How low can the lattice energy of rigid-ion CsF be, over all crystal structures?

Ions are modelled as classical hard spheres with central point charges: Cs⁺ of radius 1.7 Å and F⁻ of radius 1.35 Å. Two ions that don't overlap have the energy Z_i Z_j/r, with r in Å, so the unit is e²/(4πε₀ Å), about 14.4 eV. The radii only define a model, which needn't reproduce a real compound. Bound E₀, the infimum of the Ewald energy per formula unit over all periodic arrangements with the composition CsF, at any density and with any cell.

Bounds are rounded outwards (lower ones down, upper ones up). Gaps and the bounds on M come from the printed energy bounds.

Onsager spreads each charge over its ion's surface. By Newton's theorem no pair energy changes, and the total with the self-energies Z²/(2R) is a nonnegative field energy. So E₀ ≥ −(1/1.7 + 1/1.35)/2 ≈ −(0.5882 + 0.7407)/2 ≥ −0.6645. Shells of like sign may overlap, since that only lowers their repulsion. So the cations' shells can grow by δ if the anions' shrink by δ. The best δ solves 1/(1.7 + δ)² = 1/(1.35 − δ)², and δ = −0.18 gives E₀ ≥ −(1/1.52 + 1/1.53)/2 ≈ −(0.6579 + 0.6536)/2 ≥ −0.6558.

The contact distances are Cs–Cs 3.4, Cs–F 3.05, F–F 2.7, and the radius ratio is 1.26. Each structure type (or its antitype) below has its free parameters tuned within a range and is shrunk until ions touch. Only the nearest shells are listed.
type | F around Cs | touching, to 0.5% | volume (Å³) | E, at most
CsCl | 8 at 3.05, 24 at 5.84 | Cs–F | 43.7 | −0.57792
rock salt | 6 at 3.05, 8 at 5.28 | Cs–F | 56.7 | −0.57297
NiAs (c/a = 1.75) | 6 at 3.05, 6 at 5.20 | Cs–F | 56.6 | −0.56809
hexagonal BN (c/a = 1.16) | 5 at 3.05, 15 at 6.10 | Cs–F | 73.7 | −0.55692
wurtzite (c/a = 1.45) | 4 at 3.05, 1 at 4.41 | Cs–F | 85.8 | −0.53885
zinc blende | 4 at 3.05, 12 at 5.84 | Cs–F | 87.4 | −0.53706
The first is Pm-3m with a = 3.522, Cs at (0, 0, 0), F at (1/2, 1/2, 1/2).
The CsCl type lies 0.07788 above the better smearing bound. No shells overlap in it, so all of that is field energy.

More generally, replace each pair energy by a smooth h_ij(r) that is no larger beyond contact. If the matrix of Fourier transforms ĥ_ij(k) is positive semidefinite, the sum of h over all pairs and self-pairs is a sum of squares over k, so E₀ ≥ −[h_CsCs(0) + h_FF(0)]/2. A semidefinite program takes h_ij as a Gaussian-smoothed pair energy plus a polynomial in r² times a Gaussian, and interval arithmetic verifies it. Its dual is the relaxed optimum, a set of neighbour shells (uncertified, and counted only above 0.02 neighbours) that no crystal need have. Gaps are relative to the best lattice energy found.
method | F touching Cs | h_CsCs(0), h_FF(0) | lower bound | gap | seconds (per Gaussian width)
ionic radii | – | 0.588, 0.741 | −0.6645 | 15% | –
shifted radii | – | 0.6579, 0.6536 | −0.6558 | 13% | –
degree 3 | 7.91 | 0.5925, 0.5924 | −0.5925 | 2.5% | 0.4
degree 7 | 7.42 | 0.5855, 0.5856 | −0.58555 | 1.3% | 0.5
degree 15 | 7.33 | 0.5848, 0.5849 | −0.58485 | 1.2% | 1.5
degree 23 | 7.33 | 0.58483, 0.58480 | −0.58482 | 1.2% | 1.7
So −0.58482 ≤ E₀ ≤ −0.57792.

nearest shells | relaxed optimum | CsCl type
Cs around Cs | 10.2 at 3.96, 13.7 at 5.81 | 6 at 3.52, 12 at 4.98
F around Cs | 7.33 at 3.05, 21.3 at 5.86 | 8 at 3.05, 24 at 5.84
F around F | 10.2 at 3.96, 13.7 at 5.81 | 6 at 3.52, 12 at 4.98
Without the hard cores between like charges, the gap grows by less than a hundredth of itself.

Write E = −M/3.05, so that M is the Madelung constant at the contact distance. The CsCl type has M ≥ 1.7626, and no arrangement of these ions has M > 1.7838.